Three charged spinless bosons on a sphere around a monopole

Three charged spinless bosons move on a continuous sphere of radius R = 2 bohr, pierced evenly by five flux quanta (all Landau levels, no Zeeman term). In units of R and ħ²/mR², and with kinetic momenta π, H = Σ½πᵢ² + ΣV over three pairs, with V = 2/r along the chord r. E is the lowest level with L = 5/2.

Bounds are rounded outwards (lower ones down, upper ones up). Gaps come from the printed numbers.

Shells l = 5/2, 7/2, 9/2, 11/2, … have energies 1.25, 4.75, 9.25, 14.75, … This symmetry first occurs in the configuration (5/2)³, and has 1, 3, 3, 2, 1, 5, 2, … multiplets at kinetic energies 3.75, 7.25, 10.75, 11.75, 14.25, 15.25, 17.25, … So r ≤ 2 gives E ≥ 3.75 + 3 × 1 = 6.75.

In Legendre polynomials 1/r = ΣPₖ and r = 4/3 − (4/5)P₁ − (4/21)P₂ − (4/45)P₃ − (4/77)P₄ − … By exchange symmetry and angular momentum J, that state and the first of some other symmetries have these numbers of pairs.
pair | J | ⟨1/r⟩ = ⟨P₀⟩ + ⟨P₁⟩ + … | ⟨r⟩ | L = 5/2 | L = 3/2 | L = 7/2 | L = 9/2
(5/2)², symmetric | 1 | 1 − 31/49 + 23/98 − 11/294 − 1/294 + … = 130/231 | 1800/1001 | 66/35 | 3/5 | 9/7 | 0
(5/2)², symmetric | 3 | 1 − 11/49 − 29/196 + 79/1764 + 19/1764 + … = 1105/1617 | 1.5366 | 11/90 | 12/5 | 2/3 | 13/6
(5/2)², symmetric | 5 | 1 + 25/49 + 25/196 + 25/1764 + 1/1764 + … = 4199/2541 | 0.89959 | 125/126 | 0 | 22/21 | 5/6
For L = 5/2, first order is 3.75 + 2 × (1.0612 + 0.0835 + 1.6394), so E ≤ 9.319. Bazley's V ≥ Π(ΠV⁻¹Π)⁻¹Π, with Π projecting on this configuration, puts 1/⟨r⟩ for ⟨1/r⟩, giving 3.75 + 2 × (1.0487 + 0.0795 + 1.1028) ≈ 8.212, but the untouched levels start at 7.25, so only that much is proved.

Projecting V + c on all products under a kinetic cut leaves the others above cut − 3c. For example 1/(V + 13.2) ≈ 0.0666 − 0.00685P₁ − 0.00548P₂ − 0.00453P₃ − … Against Rayleigh–Ritz there, relative to the Coulomb shift 4.83:
cut | multiplets | c | lower | upper | gap | time
10.75 | 4 | 0.7 | 8.429 | 8.701 | 5.6% | 20 ms
15.25 | 10 | 2.2 | 8.499 | 8.627 | 2.7% | 30 ms
23.25 | 27 | 4.8 | 8.531 | 8.597 | 1.4% | 0.096 s
33.25 | 59 | 8.2 | 8.545 | 8.588 | 0.89% | 0.44 s
48.25 | 122 | 13.2 | 8.553 | 8.584 | 0.64% | 2.0 s
At the last cut c = 0 would give 8.532. Altogether 8.553 ≤ E ≤ 8.584. In the trial state's main configurations, the projected (and trial) state has weight 0.901 (0.890) in (5/2)³, 0.089 (0.099) in (5/2)²(7/2), 0.006 (0.007) in (5/2)(7/2)², 0.001 (0.002) in (5/2)²(9/2) and 0.001 (0.001) in (5/2)(7/2)(9/2), and its pairs average P₁ ≈ −0.292 (−0.294), P₂ ≈ 0.062 (0.056) and P₃ ≈ −0.017 (−0.016).

The same method encloses those other symmetries' lowest levels.
symmetry | first in | first order | lowest level | against E
L = 3/2 | (5/2)³ | 3.75 + 2 × (0.3377 + 1.6401) ≈ 7.706 | [7.67652, 7.67688] | 0.87612 to 0.90748 below
L = 7/2 | (5/2)³ | 3.75 + 2 × (0.7236 + 0.4556 + 1.7312) ≈ 9.571 | [8.778, 8.820] | 0.194 to 0.267 above
L = 9/2 | (5/2)³ | 3.75 + 2 × (1.4806 + 1.3771) ≈ 9.465 | [8.727, 8.755] | 0.143 to 0.202 above